5 repelling beads joined by 9 springs

Classical beads a to e move in a plane. Each of the springs ab, ad, ae, bc, bd, be, cd, ce, de has the energy r²/2, and each of the 10 pairs of beads adds 1/r², r being their distance. Springs can cross. Enclose the lowest energy E₀.

Bounds are rounded outwards (lower ones down, upper ones up), and energies in other dimensions up. Unless stated otherwise, gaps come from the printed bounds.

For any w > 0, 1/r² ≥ m(w) − wr²/2 with m = √(2w), and equality at w = 2/r⁴. Giving each pair a weight w leaves Σ m(w) plus a quadratic form in the positions, with the matrix Ω = L − L(w), where L is the springs' graph Laplacian and L(w) that of the weights. So Ω ⪰ 0 proves E₀ ≥ Σ m(w).

Equal weights. The degrees are 3, 4, 3, 4, 4, and det(λ − L) = λ(λ − 3)(λ − 5)³. Its lowest nonzero root, 3, must cover the eigenvalue 5w of L(w), so w = 0.6 and E₀ ≥ 10.95.

Paths. There are 9, 1 pairs at graph distances D = 1, 2. Try w = c/D⁴. By Cauchy–Schwarz a pair's r² is at most D times the sum of r² along a shortest path, so it loads each spring there by c/D³, shared equally among such paths. The loads, divided by c, are
ab ad ae bc cd ce: 1 + (1/3)/8 = 1.0417
bd be de: 1
Loads up to 1 keep Ω ⪰ 0, so c ≈ 0.9600. The unrounded c gives m ≈ 1.3856, 0.3464 and E₀ ≥ 12.81. Testing Ω directly allows almost no more.

Free weights. E is convex in the Gram matrix of the beads, so its minimum in 4 dimensions is easy to find, and its unrounded distances give the best w, here rounded down.
pairs | D | r | w | m | r in 2D
ab ad ae bc cd ce | 1 | 1.215 | 0.919 | 1.3557 | 1.01–1.71
bd be de | 1 | 1.174 | 1.05 | 1.4491 | 0.91–1.22
ac | 2 | 2.016 | 0.121 | 0.4919 | 2.10
Ω has the diagonal 0.122, 0.062, 0.122, 0.062, 0.062, and exact elimination finds only the positive pivots 0.122, 0.008, 0.002, 0.006. So E₀ ≥ 12.97. Weights of 14 digits (<0.01 s) give 12.98, and with the best of 150 descents in 2D,
12.98 ≤ E₀ ≤ 14.15.

Relative to the upper bound, the gap is 23% with equal weights, 9.5% with paths and 8.3% with free weights. The relaxed optimum spans 3 dimensions (numerically), with Σx² = 2.03, 0.689, 0.689 along its principal axes. The trial has Σx² = 2.62, 1.09. Of the gap, from unrounded values, 4.0% is the quadratic form Ω, and the tangents lose 96.0%, led by the rows of ab (78.3%) and bd (17.5%). The best energies found in 1D (18.33) and in 3D (12.99) obey the same bound.